A lower bound worked in full for the p-benzoquinone radical anion (C₆H₄O₂⁻) with C1–O1 at 1.8 Å, (3e, 3o)

The model geometry is planar D2h, with these bond lengths in Å: C1–O1, C4–O2 1.26; C1–C2, C1–C6, C3–C4, C4–C5 1.44; C2–C3, C5–C6 1.36; C2–H1, C3–H2, C5–H3, C6–H4 1.09. Angles: C6–C1–C2 115°, H1–C2–C1 117°. From there C1–O1 is set to 1.8 Å, the pieces moving rigidly. H is the Coulomb Hamiltonian of 3 electrons in the 3 natural orbitals of a ²B₁ CASSCF/6-31G solution, with 27 inner orbitals (14 a₁, 1 a₂, 3 b₁, 9 b₂) kept full.

Orbitals (C2v labels; main atomic weights):
1 (a₁): σ(C1–O1); O1 2p 65%, C1 2p 27%
2 (b₁): O1 2pπ
3 (a₁): σ*(C1–O1); C1 2p 43%, O1 2p 32%

With E_pq = Σ_σ a†_pσ a_qσ, and leaving out the constant energy of the nuclei and inner orbitals, H = Σ h_pq E_pq + ½ Σ (pq|rs)(E_pq E_rs − δ_qr E_ps). The integrals below, rounded to whole millihartrees (mEh), define this finite model, whose lower bounds say nothing about the continuum. Those not related to them by permutation symmetry are zero.
h₁₁ = −1543, h₂₂ = −1555, h₃₃ = −1071, h₁₃ = −312
(11|11) = 594, (22|22) = 774, (33|33) = 619, (11|22) = 569, (11|33) = 584, (22|33) = 536
(12|12) = 25, (13|13) = 202, (23|23) = 22
(11|13) = 98, (12|23) = 21, (13|22) = 210, (13|33) = 48

Enclose its lowest doublet energy E by a trial state and a certificate short enough to check.

Energy bounds are rounded outwards (lower ones down, upper ones up), and floors on eigenvalues and the certificate's constant are rounded down. Gaps come from the printed energies.

The determinant Φ with occupations |210⟩ has E₀ = 2h₁₁ + h₂₂ + (11|11) + 2(11|22) − (12|12) = −2934. These orthogonal functions have its spin:
E₃₁²Φ/2, with coupling to Φ (13|13) = 202, lies −2h₁₁ + 2h₃₃ − (11|11) + (33|33) − 2(11|22) + 2(22|33) + (12|12) − (23|23) = 906 above it
E₂₁E₃₂Φ, with squared norm 2 and coupling to Φ −h₁₃ − (11|13) + 2(12|23) − (13|22) = 46
On Φ and these, H − E₀ has the lower triangle [0; 202, 906; 46, 33, 734]. The coefficients 1, −0.21, −0.05 give E ≤ −2934 − 46.9574/1.0491 ≤ −2978.75. Full CI, which is numerically exact, gives E ≤ −2979.897, so the correlation energy E₀ − E is 45.897 mEh.

On 3 electrons, H is a sum over pairs of K = (h + h′)/2 + v, where h and h′ act on the pair's two electrons and v is their repulsion. A doublet has on average 1.5 singlet and 1.5 triplet pairs. Each costs at least K's lowest eigenvalue for its spin (the D condition). The normalized pair 11 has 2×(−1543)/2 + 594 = −949.0, and 12 has (−1543 − 1555)/2 + 569 ± 25. Here are K's blocks, as rounded lower triangles, each with a floor on its eigenvalues that was proved by exact elimination.
Singlet 11, 13, 22, 33: [−949.0; −82.0, −521.0; 25.0, 29.7, −781.0; 202.0, −152.7, 22.0, −452.0] ≥ −1023.7
Singlet 12, 23: [−955.0; 75.0, −755.0] ≥ −980.0
Triplet 12, 23: [−1005.0; −33.0, −799.0] ≥ −1010.2
Triplet 13: −925.0
So E ≥ −1.5×1023.7 − 1.5×1010.2 ≥ −3050.9, a gap of 155% of the correlation energy.

Holes give the Q condition. The full shell has the Fock elements F₁₁ = −1543 + 594 + 2×569 − 25 + 2×584 − 202 = 1130, F₂₂ = −1555 + 774 + 2×569 − 25 + 2×536 − 22 = 1382, F₃₃ = −1071 + 619 + 2×584 − 202 + 2×536 − 22 = 1564 and F₁₃ = 233, and the energy tr(h + F) = −93. Its 3 holes have −F for h and the same repulsion, and form 1.5 singlet and 1.5 triplet pairs.
Singlet 11, 13, 22, 33: [−536.0; −26.2, −561.0; 25.0, 29.7, −608.0; 202.0, −96.9, 22.0, −945.0] ≥ −1042.0
Singlet 12, 23: [−662.0; 114.5, −915.0] ≥ −959.2
Triplet 12, 23: [−712.0; −72.5, −959.0] ≥ −978.8
Triplet 13: −965.0
So E ≥ −93 − 1.5×1042.0 − 1.5×978.8 = −3124.2, a gap of 314%.

Subtracting squares first does better. Let γ_pq = ⟨E_pq⟩ and Γ_pq,rs = Σ_στ ⟨a†_pσ a†_qτ a_sτ a_rσ⟩ = Γ_qp,sr = Γ_rs,pq in a real state, so that ⟨H⟩ = Σ h_pq γ_pq + ½ Σ (pr|qs) Γ_pq,rs. ‖B‖² is ⟨B†B⟩ summed over any spin components, P†_pq = a†_p↑a†_q↓ + a†_q↑a†_p↓ (one term if p = q), and σ_pq = a†_p σ a_q with Pauli's matrices.
s₁ = ‖σ₁₃ + 0.21σ₁₁ − 0.21σ₃₁ − 0.09σ₂₂‖² = 0.2646γ₁₁ + 0.0243γ₂₂ + 3γ₃₃ + 1.26γ₁₃ − 0.1323Γ₁₁,₁₁ + 0.0378Γ₁₂,₁₂ + 0.0756Γ₁₂,₂₁ − 2.0882Γ₁₃,₁₃ − 1.0441Γ₁₃,₃₁ − 0.0243Γ₂₂,₂₂ − 0.9954Γ₁₁,₁₃ + 1.26Γ₁₁,₃₃ + 0.2844Γ₁₂,₂₃ + 0.1422Γ₁₂,₃₂
s₂ = ‖P†₁₁ + 0.83P†₂₂ + 0.22P†₃₃‖² = 1.7373 − γ₁₁ − 0.6889γ₂₂ − 0.0484γ₃₃ + 0.5Γ₁₁,₁₁ + 0.34445Γ₂₂,₂₂ + 0.0242Γ₃₃,₃₃ + 0.83Γ₁₁,₂₂ + 0.22Γ₁₁,₃₃ + 0.1826Γ₂₂,₃₃
s₃ = ‖P†₂₂ − 0.79P†₁₁ − 0.17P†₃₃‖² = 1.653 − 0.6241γ₁₁ − γ₂₂ − 0.0289γ₃₃ + 0.31205Γ₁₁,₁₁ + 0.5Γ₂₂,₂₂ + 0.01445Γ₃₃,₃₃ − 0.79Γ₁₁,₂₂ + 0.1343Γ₁₁,₃₃ − 0.17Γ₂₂,₃₃

In ⟨H⟩ − 133.4s₁ − 30.3s₂ − 11.7s₃, these coefficients change:
constant: −1.7373×30.3 − 1.653×11.7 ≥ −71.99
γ₁₁: −1543 − 0.2646×133.4 + 30.3 + 0.6241×11.7 ≈ −1540.7
γ₂₂: −1555 − 0.0243×133.4 + 0.6889×30.3 + 11.7 ≈ −1525.67
γ₃₃: −1071 − 3×133.4 + 0.0484×30.3 + 0.0289×11.7 ≈ −1469.4
γ₁₃: −624 − 1.26×133.4 ≈ −792.08
Γ₁₁,₁₁: 297 + 0.1323×133.4 − 0.5×30.3 − 0.31205×11.7 ≈ 295.85
Γ₁₂,₁₂: 569 − 0.0378×133.4 ≈ 563.96
Γ₁₂,₂₁: 25 − 0.0756×133.4 ≈ 14.91
Γ₁₃,₁₃: 584 + 2.0882×133.4 ≈ 862.57
Γ₁₃,₃₁: 202 + 1.0441×133.4 ≈ 341.28
Γ₂₂,₂₂: 387 + 0.0243×133.4 − 0.34445×30.3 − 0.5×11.7 ≈ 373.95
Γ₃₃,₃₃: 309.5 − 0.0242×30.3 − 0.01445×11.7 ≈ 308.6
Γ₁₁,₁₃: 196 + 0.9954×133.4 ≈ 328.79
Γ₁₁,₂₂: 25 − 0.83×30.3 + 0.79×11.7 ≈ 9.09
Γ₁₁,₃₃: 202 − 1.26×133.4 − 0.22×30.3 − 0.1343×11.7 ≈ 25.68
Γ₁₂,₂₃: 42 − 0.2844×133.4 ≈ 4.06
Γ₁₂,₃₂: 420 − 0.1422×133.4 ≈ 401.03
Γ₂₂,₃₃: 22 − 0.1826×30.3 + 0.17×11.7 ≈ 18.46
Sharing each, unrounded, among its equal moments gives new integrals, and a new K.
Singlet 11, 13, 22, 33: [−949.00; −47.56, −301.20; 9.09, 29.70, −777.76; 25.68, −212.16, 18.46, −852.20] ≥ −955.56
Singlet 12, 23: [−954.31; 4.52, −939.53] ≥ −955.59
Triplet 12, 23: [−984.14; −0.46, −983.53] ≥ −984.39
Triplet 13: at least −983.77
So E ≥ −71.99 − 1.5×955.59 − 1.5×984.39 = −2981.96, a gap of 4.5%, and with the short trial state −2981.96 ≤ E ≤ −2978.75.

What each square buys, with the weights optimized afresh each time:
square | E ≥ with those up to it | E ≥ with all but it
s₁ | −3001.3 | −3050.8
s₂ | −2983.2 | −2991.4
s₃ | −2982.0 | −2983.2

A semidefinite program over all squares of aa, a†a† and a†a (DQG) certifies −2980.757 (a gap of 1.9%, in 0.03 s). Adding T1 and T2′, the sums of two squares of cubic operators whose three-electron terms cancel, gives −2979.898 (exact but for rounding).